A decomino in the magnetic field B = 1.5

· ■ · · ·
· ■ · · ·
· ■ ■ ■ ■
■ ■ ■ ■ ·

These unit squares have the origin at the picture's lower left corner. Bound the lowest eigenvalue λ₁ of the continuum (−i∇ − A)², with curl A = B and hard walls.

Bounds, including that on |A|, are rounded outwards (lower ones down, upper ones up). Percentages come from the printed bounds.

The flux is 1.5×10/2π = 2.39 quanta. Take A = B(−0.6y + 1.1, 0.4x − 0.8).

hull corner | A/B | squared
(5, 1) | (0.5, 1.2) | 1.69
(5, 2) | (−0.1, 1.2) | 1.45
(2, 4) | (−1.3, 0) | 1.69
(1, 4) | (−1.3, −0.4) | 1.85
(0, 1) | (0.5, −0.8) | 0.89
(0, 0) | (1.1, −0.8) | 1.85
(4, 0) | (1.1, 0.8) | 1.85

So |A| ≤ 1.37B, and by the triangle inequality no √λₙ moves faster than 1.37 per unit of B. If the bound so carried for level n exceeds Ritz value n − 1, Lehmann–Goerisch restores tight lower bounds below n. Each step thus spends at least one level. At B = 0, where Lehmann–Goerisch starts the chain from Liu's bound on a higher level, 3.3603 ≤ λ₁ ≤ 3.3606. Each row carries one bound to the next field, checks it against the Ritz value below it, and encloses λ₁ there.

at the old B | new B | carried bound | Ritz | λ₁
λ₁₉ ≥ 36.17 | 0.28 | (√36.17 − 0.3836)² ≥ 31.70 | λ₁₈ ≤ 31.34 | 3.367 to 3.368
λ₁₈ ≥ 31.09 | 0.33 | (√31.09 − 0.0685)² ≥ 30.33 | λ₁₇ ≤ 30.10 | 3.370 to 3.371
λ₁₇ ≥ 29.84 | 0.38 | (√29.84 − 0.0685)² ≥ 29.09 | λ₁₆ ≤ 28.72 | 3.373 to 3.375
λ₁₆ ≥ 28.47 | 0.43 | (√28.47 − 0.0685)² ≥ 27.74 | λ₁₅ ≤ 27.43 | 3.377 to 3.378
λ₁₅ ≥ 27.24 | 0.59 | (√27.24 − 0.2192)² ≥ 24.99 | λ₁₄ ≤ 24.71 | 3.392 to 3.394
λ₁₄ ≥ 24.54 | 0.61 | (√24.54 − 0.0274)² ≥ 24.26 | λ₁₃ ≤ 24.03 | 3.395 to 3.396
λ₁₃ ≥ 23.90 | 0.7 | (√23.90 − 0.1233)² ≥ 22.70 | λ₁₂ ≤ 22.41 | 3.406 to 3.407
λ₁₂ ≥ 22.28 | 0.82 | (√22.28 − 0.1644)² ≥ 20.75 | λ₁₁ ≤ 20.54 | 3.423 to 3.424
λ₁₁ ≥ 20.48 | 0.95 | (√20.48 − 0.1781)² ≥ 18.89 | λ₁₀ ≤ 18.76 | 3.444 to 3.445
λ₁₀ ≥ 18.68 | 1.1 | (√18.68 − 0.2055)² ≥ 16.94 | λ₉ ≤ 16.82 | 3.473 to 3.474
λ₉ ≥ 16.76 | 1.18 | (√16.76 − 0.1096)² ≥ 15.87 | λ₈ ≤ 15.78 | 3.490 to 3.491
λ₈ ≥ 15.71 | 1.4 | (√15.71 − 0.3014)² ≥ 13.41 | λ₇ ≤ 13.26 | 3.542 to 3.543
λ₆ ≥ 13.06 | 1.5 | (√13.06 − 0.137)² ≥ 12.08 | λ₅ ≤ 11.72 | 3.56919 to 3.56950

After 13 steps with 1326 quintic functions (5.9 s), 3.56919 ≤ λ₁ ≤ 3.56950, a width of 0.15% of the magnetic shift, which is about 3.56950 − 3.3603 = 0.2092. Also 6.005 ≤ λ₂ ≤ 6.007 and 9.359 ≤ λ₃ ≤ 9.365. The Landau bound λ₁ ≥ B reaches 42% of λ₁, and the diamagnetic bound, which is the field-free 3.3603, reaches 94%. Uncertified, the field-free state has the position covariance C ≈ [0.354, 0.001; 0.001, 0.142], so its shift B² det C/tr C ≈ 0.228 in the best linear gauge is 1.09 times the true one.